Concavity in a coupling for hard-core bosons on the complete bipartite graph of 3 + 4 sites

The bonds ⟨ij⟩ are 1–4, 1–5, 1–6, 1–7, 2–4, 2–5, 2–6, 2–7, 3–4, 3–5, 3–6, 3–7. N bosons, at most one to a site, have H = Σ [V nᵢnⱼ − t(bᵢ†bⱼ + bⱼ†bᵢ)]. Bound the lowest eigenvalue E(V) over the whole range given, and at its midpoint the ground-state mean O of dH/dV, which is Σ nᵢnⱼ.
  (a) N = 3; t = 1; 0 ≤ V ≤ 4
  (b) N = 3; t = 2; −2 ≤ V ≤ 0
  (c) N = 3; t = 1; 2 ≤ V ≤ 6
  (d) N = 3; t = 2; 2 ≤ V ≤ 4

Bounds are rounded outwards (lower ones down, upper ones up). Percentages come from the rounded numbers as printed.

(a) No off-diagonal element is positive, so by Perron–Frobenius some ground state is nonnegative and has every symmetry. Up to the site permutations (4 5 6 7), (1 2), (1 3) and (4 5), the amplitudes (with their weights) are ψ₁ on 1110000 (1), ψ₂ on 1101000 (12), ψ₃ on 1001100 (18), ψ₄ on 0001110 (4). The weight w counts the configurations that share an amplitude. H is symmetric for the squared norm Σ wψ², and ⟨H⟩ = Σ wψ(Hψ)/Σ wψ². On the amplitudes, H acts as
  (Hψ)₁ = −12ψ₂
  (Hψ)₂ = −ψ₁ + 2Vψ₂ − 6ψ₃
  (Hψ)₃ = −4ψ₂ + 2Vψ₃ − 2ψ₄
  (Hψ)₄ = −9ψ₃

For any positive ψ, the lowest level is a weighted average of the entry-by-entry ratios Hψ/ψ, as the overlap of ψ with that nonnegative ground state shows. So the least ratio is a lower bound (Barta). Barta's bound at the two ends:
  at V = 0, ψ = (48, 28, 25, 32) gives Hψ = (−336, −198, −176, −225) and E ≥ −99/14 ≥ −7.08
  at V = 4, ψ = (14, 3, 3, 10) gives Hψ = (−36, −8, −8, −27) and E ≥ −27/10 = −2.7
A minimum of linear functions is concave, so in between E lies above the chord through these bounds: E ≥ −7.08 + 1.095V.

The trial state (11, 4, 4, 8) gives
  E ≤ [−528 − 1680 − 2304 − 1152 + (384 + 576)V]/(121 + 192 + 288 + 256) = (−5664 + 960V)/857,
so −4.890 ≤ E(2) ≤ −4.36. The midpoint's ground state is a trial state at both ends, so E(midpoint ± s) ≤ E(midpoint) ± sO. Thus (−2.7 + 4.36)/2 ≤ O ≤ (−4.36 + 7.08)/2, or 0.830 ≤ O ≤ 1.360. Numerically (uncertified) E(2) ≈ −4.375 and O ≈ 1.108, so the range is 48% of |O|.

(b) Now
  (Hψ)₁ = −24ψ₂
  (Hψ)₂ = −2ψ₁ + 2Vψ₂ − 12ψ₃
  (Hψ)₃ = −8ψ₂ + 2Vψ₃ − 4ψ₄
  (Hψ)₄ = −18ψ₃

Barta's bound at the two ends:
  at V = −2, ψ = (34, 24, 21, 22) gives Hψ = (−576, −416, −364, −378) and E ≥ −52/3 ≥ −17.34
  at V = 0, ψ = (48, 28, 25, 32) gives Hψ = (−672, −396, −352, −450) and E ≥ −99/7 ≥ −14.15
The chord gives E ≥ −14.15 + 1.595V.

The trial state (12, 8, 7, 8) gives
  E ≤ [−2304 − 10368 − 12096 − 4032 + (1536 + 1764)V]/(144 + 768 + 882 + 256) = (−28800 + 3300V)/2050,
so −15.745 ≤ E(−1) ≤ −15.65. The ends then give (−14.15 + 15.65) ≤ O ≤ (−15.65 + 17.34), or 1.500 ≤ O ≤ 1.690. Numerically E(−1) ≈ −15.659 and O ≈ 1.602, so the range is 12% of |O|.

(c) Now
  (Hψ)₁ = −12ψ₂
  (Hψ)₂ = −ψ₁ + 2Vψ₂ − 6ψ₃
  (Hψ)₃ = −4ψ₂ + 2Vψ₃ − 2ψ₄
  (Hψ)₄ = −9ψ₃

Barta's bound at the two ends:
  at V = 2, ψ = (44, 16, 15, 31) gives Hψ = (−192, −70, −66, −135) and E ≥ −22/5 = −4.4
  at V = 6, ψ = (48, 7, 8, 41) gives Hψ = (−84, −12, −14, −72) and E ≥ −72/41 ≥ −1.76
The chord gives E ≥ −5.72 + 0.66V.

The trial state (14, 3, 3, 10) gives
  E ≤ [−504 − 1152 − 1728 − 1080 + (216 + 324)V]/(196 + 108 + 162 + 400) = (−4464 + 540V)/866,
so −3.080 ≤ E(4) ≤ −2.66. The ends then give (−1.76 + 2.66)/2 ≤ O ≤ (−2.66 + 4.4)/2, or 0.450 ≤ O ≤ 0.870. Numerically E(4) ≈ −2.662 and O ≈ 0.623, so the range is 67% of |O|.

(d) Now
  (Hψ)₁ = −24ψ₂
  (Hψ)₂ = −2ψ₁ + 2Vψ₂ − 12ψ₃
  (Hψ)₃ = −8ψ₂ + 2Vψ₃ − 4ψ₄
  (Hψ)₄ = −18ψ₃

Barta's bound at the two ends:
  at V = 2, ψ = (47, 22, 20, 32) gives Hψ = (−528, −246, −224, −360) and E ≥ −45/4 = −11.25
  at V = 4, ψ = (44, 16, 15, 31) gives Hψ = (−384, −140, −132, −270) and E ≥ −44/5 = −8.8
The chord gives E ≥ −13.7 + 1.225V.

The trial state (12, 5, 5, 9) gives
  E ≤ [−1440 − 5040 − 6840 − 3240 + (600 + 900)V]/(144 + 300 + 450 + 324) = (−16560 + 1500V)/1218,
so −10.025 ≤ E(3) ≤ −9.9. The ends then give (−8.8 + 9.9) ≤ O ≤ (−9.9 + 11.25), or 1.100 ≤ O ≤ 1.350. Numerically E(3) ≈ −9.920 and O ≈ 1.231, so the range is 20% of |O|.